Exactly solvable pieces for the spin-1/2 Heisenberg model on a bond-depleted body-centred cubic lattice, J = (1/4, 1, 1/2, 1)

Spins 1/2 sit on an infinite body-centred cubic lattice with 1/5 of its bonds removed. Its 3D cell has five sites (A, B1, B2, C1, C2), and B1(1,1,0) is B1 shifted by (1,1,0) cells. Each cell's 16 bonds form four symmetry classes:
class 1, J₁ = 1/4: A–B1, A–B1(1,1,0), A–B2, A–B2(1,−1,0) (making sheets)
class 2, J₂ = 1: B1–C2(0,0,1), B1–C2(−1,−1,1), B2–C1, B2–C1(−1,1,0) (making chains)
class 3, J₃ = 1/2: C1–C2, C1–C2(1,0,0), C1–C2(0,1,0), C1–C2(1,1,0) (making sheets)
class 4, J₄ = 1: A–B1(1,0,0), A–B1(0,1,0), A–B2(1,0,0), A–B2(0,−1,0) (making sheets)
H = Σ J Sᵢ·Sⱼ counts each bond once, with ħ = 1. Bound the ground-state energy per site, e.

Decimal bounds are rounded outwards (lower ones down, upper ones up). Gaps and percentages come from the printed numbers.

Let cₖ be the mean of ⟨S·S⟩ over class k. The classes have 4/5, 4/5, 4/5 and 4/5 bonds per site, so e = (1/5)c₁ + (4/5)c₂ + (2/5)c₃ + (4/5)c₄. An operator inequality on a small piece, averaged over its symmetry copies, constrains c₁, c₂, c₃ and c₄ in any state. Minimizing e under such constraints gives a lower bound. A piece's sites are numbered as listed, and a sum of spins shares its letter with its quantum number.

Single bonds allow −3/4 ≤ c₁, c₂, c₃, c₄ ≤ 1/4, so e ≥ −33/20, with the optimum c = (−3/4, −3/4, −3/4, −3/4).

Stars.
(a) On the four-arm star {A, B1(1,0,0), B1(0,1,0), B2(1,0,0), B2(0,−1,0)}, K = S₂+S₃+S₄+S₅ and T = S₁+K give S₁·K = (1/2)T(T+1) − (1/2)K(K+1) − 3/8, with minimum −3/2 at (K, T) = (2, 3/2) (next −1 at (1, 1/2), then 0 at (0, 1/2)). Its four bonds of class 4 give 4c₄ ≥ −3/2, which the last optimum's −3 violates.
(b) The four-arm star {B1, A(−1,0,0), A(0,−1,0), C2(0,0,1), C2(−1,−1,1)} has the levels of (a). Its bonds 1–4, 1–5 (class 2) and 1–2, 1–3 (class 4) give 2c₂ + 2c₄ ≥ −3/2, which the last optimum's −3 violates.
(c) On the six-arm star {B1, A, A(−1,0,0), A(0,−1,0), C2(0,0,1), A(−1,−1,0), C2(−1,−1,1)}, K = S₂+…+S₇ and T = S₁+K give S₁·K = (1/2)T(T+1) − (1/2)K(K+1) − 3/8, with minimum −2 at (K, T) = (3, 5/2) (next −3/2 at (2, 3/2), then −1 at (1, 1/2)). Its bonds 1–2, 1–6 (class 1), 1–5, 1–7 (class 2) and 1–3, 1–4 (class 4) give 2c₁ + 2c₂ + 2c₄ ≥ −2, which the last optimum's −9/2 violates.
(d) The six-arm star {C1, B2, C2, C2(1,0,0), C2(0,1,0), B2(1,−1,0), C2(1,1,0)} has the levels of (c). Its bonds 1–2, 1–6 (class 2) and 1–3, 1–4, 1–5, 1–7 (class 3) give 2c₂ + 4c₃ ≥ −2, which the last optimum's −9/2 violates.
By (a), (b), (c) and (d), e = (1/20)(4c₄) + (1/5)(2c₂ + 2c₄) + (1/10)(2c₁ + 2c₂ + 2c₄) + (1/10)(2c₂ + 4c₃) ≥ −3/40 − 3/10 − 1/5 − 1/5 = −31/40, now at c = (−1/4, −3/8, −5/16, −3/8).

Complete multipartite pieces.
(e) On the square {B1, C1(−1,−1,1), C2(0,0,1), C2(−1,−1,1)} (opposite corners first), K = S₁+S₂, L = S₃+S₄ and T = K+L give K·L = (1/2)T(T+1) − (1/2)L(L+1) − (1/2)K(K+1), with minimum −2 at (K, L, T) = (1, 1, 0) (next −1 at (1, 1, 1)). Its bonds 1–3, 1–4 (class 2) and 2–3, 2–4 (class 3) give 2c₂ + 2c₃ ≥ −2, which the last optimum's −11/8 satisfies.
They gain nothing, as c = (−1/4, −3/8, −5/16, −3/8) still satisfies all 4 inequalities kept for these pieces. The others aren't listed here.

Trial states give upper bounds.
Put B1, B2 and C2 down and A and C1 up, reversing with each step along the third axis. Then 4 of 4, 4 of 4, 4 of 4 and 4 of 4 bonds are antiparallel, so c = (−1/4, −1/4, −1/4, −1/4) and e ≤ −11/20 = −0.55.
On each antiparallel bond of class 2, 3 or 4, with i up and j down, now apply exp(−2iθ SˣᵢSʸⱼ), and write s = sin θ, u = cos θ. These gates commute, and a partner of spin S shortens a site's mean spin by u^(2S). Summing 2S over a site's partners gives m = 4 (A, B1, B2) and 6 (C1, C2). With g = uᵐ⁻¹, a gated bond's ⟨S·S⟩ is multiplied by gᵢgⱼ + s(gᵢ + gⱼ), and any other's by u^(2S) for each partner that its ends don't share:
  c₁ = −(1/4)u⁸
  c₂ = −(1/4)u⁸ − (1/4)su³ − (1/4)su⁵
  c₃ = −(1/4)u¹⁰ − (1/2)su⁵
  c₄ = −(1/4)u⁶ − (1/2)su³
At s = 0.21, c ≈ (−0.2087, −0.3047, −0.2933, −0.3165) and e ≤ −0.6560.

Each row keeps the pieces above it, except in the last column. Gaps run from the exact fractions above to the −0.6560 of the gated state, relative to its magnitude.
pieces added | inequalities kept for these pieces (the strongest for each left side) | e ≥ | gap | e ≥ from these and single bonds
single bonds | 8 | −1.6500 | 152% | −1.6500
stars | 23 | −0.7750 | 18% | −0.7750
complete multipartite pieces | 4 | −0.7750 | 18% | −1.3000
The last column also rests on:
  4c₁ + 4c₄ ≥ −3, from equal weights on the complete bipartite graph of 2 + 4 sites {A, A(1,0,0), B1(1,0,0), B2(1,0,0), B1(1,1,0), B2(1,−1,0)}
  for complete multipartite pieces, e = (2/5)c₂ + (3/5)c₄ + (1/5)(2c₂ + 2c₃) + (1/20)(4c₁ + 4c₄) ≥ −3/10 − 9/20 − 2/5 − 3/20 = −13/10
Of the inequalities kept in all rows together, 21 aren't printed above, as no bound in the table needs them.

So −0.7750 ≤ e ≤ −0.6560. The gated state leaves slack 0.2340 in (a), 0.2576 in (b), 0.3402 in (c) and 0.2174 in (d). Multiplied by 1/20, 1/5, 1/10 and 1/10, that is 10%, 43%, 29% and 18% of the gap of 0.1190. With e ≤ −0.6560, single bonds and the lettered inequalities force c₁ ≥ −0.548; c₂ ≤ −0.077; −0.462 ≤ c₃ ≤ −0.015; −0.375 ≤ c₄ ≤ 0.074.

Varying J₄ alone also uses:
  2c₂ + c₃ ≥ −5/4, from equal weights on the three-arm star {C1, B2, C2, B2(1,−1,0)}
  2c₁ + 2c₂ ≥ −3/2, from equal weights on the four-arm star {B1, A, C2(0,0,1), A(−1,−1,0), C2(−1,−1,1)}
The bound is then a broken line:
J₄ | optimal c | e ≥
0 to 3/4 | (−1/4, −1/2, −1/4, −1/4) | −11/20 − (1/5)J₄
3/4 to 2 | (−1/4, −3/8, −5/16, −3/8) | −19/40 − (3/10)J₄